Four bosons on a ring with a well

Four bosons (ħ = m = 1) move in the continuum on a ring of circumference 10, with −5 ≤ x ≤ 5, in the potential v(x) = −2χ[−0.5, 0.5], where χ is 1 on its interval and 0 elsewhere. They have the softened dipolar repulsion w(r) = 0.5/(r² + 1)^(3/2) along the chord r = (10/π)|sin(πΔx/10)|. E is the lowest level without flux. What does a flux Φ of half a quantum do?

Bounds, including those on w and one-particle levels, are rounded outwards (lower ones down, upper ones up). Tabulated gaps come from the printed numbers.

The lowest one-particle levels are:
Φ | orbital | free wavenumber | energy to first order in v | certified at least
0 | 1 | 0 | 0 − 0.200 | −0.908
0 | 2, 3 | ±(1/5)π | 0.197 − 0.200 ± 0.187 | 0.070, 0.178
0 | 4, 5 | ±(2/5)π | 0.790 − 0.200 ± 0.151 | 0.600, 0.721
0 | 6, 7 | ±(3/5)π | 1.777 − 0.200 ± 0.101 | 1.584, 1.650
½ | 1, 2 | ±(1/10)π | 0.049 − 0.200 ± 0.197 | −0.908, 0.044
Dropping w gives E ≥ −4 × 0.908 = −3.632, and w ≥ w(10/π) ≥ 0.013 for each of six pairs raises that to −3.554.

A preliminary trial state gives E ≤ −1.82. Bazley's inequality w ≥ P[P(w + c)⁻¹P]⁻¹P − c holds for any projection P and shift c > 0. If P keeps the orbital products with energy under the cutoff −1.82 + 6c, all others stay at or above −1.82, and a finite matrix gives the bound. Projected singly, the pairs in the orbitals (1,1,1,1), even or odd under exchange, would trade means for harmonic means:
pair | number | ⟨w⟩ | 1/⟨1/(w + 0.02)⟩ − 0.02
(1,1) even | 6 | 0.328 | 0.235
First order is about −3.632 + 6 × 0.328 ≈ −1.664. The cutoff −1.7 keeps five states and gives −2.137. The best trial state's main configurations in the first eight orbitals have these uncertified weights.
orbitals | energy | in that matrix's lowest state | in the best trial state
(1,1,1,1) | −4 × 0.908 = −3.632 | 0.8840 | 0.7338
(1,1,1,2) | −3 × 0.908 + 0.070 = −2.654 | 0.0960 | 0.2164
(1,1,1,4) | −3 × 0.908 + 0.600 = −2.124 | 0.0200 | 0.0347
(1,1,1,6) | −3 × 0.908 + 1.584 = −1.140 | left out | 0.0043
(1,1,2,2) | −2 × 0.908 + 2 × 0.070 = −1.676 | left out | 0.0028
(1,1,3,3) | −2 × 0.908 + 2 × 0.178 = −1.460 | left out | 0.0021
(1,1,2,4) | −2 × 0.908 + 0.070 + 0.600 = −1.146 | left out | 0.0019
all others | – | under 0.0005 | 0.0040

Rayleigh–Ritz gives upper bounds, and gaps are relative to w's effect, 1.81.
c | cutoff | states | lower | upper | gap | time
0.02 | −1.7 | 5 | −2.14 | −1.79 | 19% | 0.096 s
0.2 | −0.62 | 15 | −1.94 | −1.81 | 7.2% | 0.11 s
0.5 | 1.18 | 64 | −1.863 | −1.822 | 2.3% | 0.14 s
1 | 4.18 | 260 | −1.8346 | −1.8260 | 0.48% | 0.25 s
2 | 10.18 | 997 | −1.8284 | −1.8269 | 0.083% | 1.3 s
At the fixed cutoff 4.18, c = 0.05 gives −1.8685, c = 0.5 gives −1.8402, c = 1 gives −1.8346 and c = 1.1 gives only the omitted states' 4.18 − 6 × 1.1 = −2.42. Altogether −1.8284 ≤ E ≤ −1.8269. Even without w, the enclosures of the orbital energies would leave a gap of 0.00058.

The same method encloses the other state.
state | bound without w | main orbitals and weight | lower | upper | minus E
lowest level at Φ = ½ | −3.632 | (1,1,1,1), 84% | −1.8131 | −1.8115 | [0.0138, 0.0169]
The flux raises the ground state by between 0.0138 and 0.0169.

Other repulsions give:
w | ground state at Φ = 0 | at Φ = ½ | shift
0.05/(r² + 1)^(3/2) | [−3.43506, −3.43440] | [−3.43497, −3.43431] | [−0.00057, 0.00075]
0.125/(r² + 1)^(3/2) | [−3.1463, −3.1452] | [−3.14605, −3.14511] | [−0.00085, 0.00119]
0.25/(r² + 1)^(3/2) | [−2.6789, −2.6771] | [−2.6781, −2.6764] | [−0.0010, 0.0025]
0.75/(r² + 1)^(3/2) | [−1.2448, −1.2415] | [−1.1755, −1.1720] | [0.0660, 0.0728]